Linear He₃⁵⁺ along a magnetic field of 4.7e9 T

Nuclei of charges 2, 2 and 2 are fixed on the z axis at −0.1, 0 and 0.1, at distances r₁, r₂ and r₃ from the electron. In atomic units the nonrelativistic electron has H = ½(p + A)² − 10000 − 2/r₁ − 2/r₂ − 2/r₃, with A = 10000(−y, x, 0), so B = 20000, and the lowest Landau level is at 0. In the 3D continuum, enclose E, the second level with L_z = 0.

Bounds, including those on constants and percentages, are rounded outwards (lower ones down, upper ones up). Gaps and percentages come from the printed numbers.

The Landau level n costs 20000n. Let Vₙ(z) be the attraction's element between levels 0 and n. A unit charge at the origin has V₀ = 100·g, with ζ = 100·|z| and g = √π exp(ζ²) erfc ζ. That peaks at √(10000π) ≤ 178, where (Vₙ/V₀)² = 1/4, 9/64 and 25/256 for n = 1, 2, 3, and falls as 1/|z| − 0.00005/|z|³. On n ≥ 1, a computed matrix norm gives 1/r ≤ 1.61n√B, so the attraction uses at most 6·1.61/√20000 ≤ 0.069 of those levels' cost. Completing the square on them puts E between the second levels of the 1D wells V₀ (of all the nuclei) and
  W = V₀ + Y/0.931,  Y = Σ Vₙχₙ over all n ≥ 1.
Freezing z gives χₙ = Vₙ/(20000n), and Schur's test allows the smoothed χₙ = (20000n + ½p_z²)⁻¹Vₙ. The table's Y is summed from unrounded Vₙ.
z | axial attraction | V₀ | V₁ | V₂ | frozen Y | smoothed Y
0 | ∞ | 394 | 177 | 130 | 2.8 | 1.4
0.05 | 93.3 | 91.8 | 1.46 | 0.074 | 1.1e-4 | 1.2e-4
0.1 | ∞ | 384 | 177 | 130 | 2.8 | 1.4
0.1025 | 829 | 302 | 104 | 64 | 0.72 | 0.58
0.105 | 429 | 247 | 63.8 | 33 | 0.24 | 0.26
0.11 | 228 | 179 | 27.4 | 10 | 0.041 | 0.058
0.12 | 126 | 116 | 7.48 | 1.4 | 0.0028 | 0.0045
0.15 | 61.3 | 60.5 | 0.752 | 0.037 | 2.8e-5 | 3.2e-5
0.3 | 21.7 | 21.6 | 0.0177 | 5.4e-5 | 1.6e-8 | 1.6e-8

With fine steps, and χ₁ to χ_N smoothed and used in the trial f(z)(|0⟩ + Σχₙ|n⟩):
N | lower | upper | gap/binding | seconds
0 | −53.311 | −53.218 | 0.17% | 0.7
1 | −53.297 | −53.261 | 0.068% | 0.7
3 | −53.293 | −53.273 | 0.038% | 0.7
10 | −53.291 | −53.277 | 0.026% | 0.7
40 | −53.291 | −53.278 | 0.024% | 0.7
Relative gaps use the electron's binding energy at the best upper bound, 53.278, or about 1450 eV. The adiabatic approximation, which keeps V₀ alone, has its level between −53.224 and −53.218. So the fine steps account for a gap of at most 0.012%, and that approximation misses between 0.10% and 0.14% of the binding.

The adiabatic state has ⟨V₀⟩ ≈ 104 and √⟨z²⟩ ≈ 0.158 (uncertified), and rms distance from the axis √(2/20000) ≈ 0.0100.

At spacing R the nuclei repel with 10/R:
R | E from | to | total from | to
0.025 | −20.49 | −20.47 | 379.51 | 379.53
0.05 | −31.08 | −31.06 | 168.92 | 168.94
0.075 | −44.34 | −44.32 | 88.99 | 89.02
0.1 | −53.30 | −53.27 | 46.70 | 46.73
0.15 | −59.97 | −59.95 | 6.69 | 6.72
0.2 | −60.38 | −60.36 | −10.38 | −10.36
0.4 | −55.27 | −55.25 | −30.27 | −30.25
These points don't bracket a minimum. A lone He⁺ with L_z = 0 has its lowest level between −47.50 and −47.49, below every total here.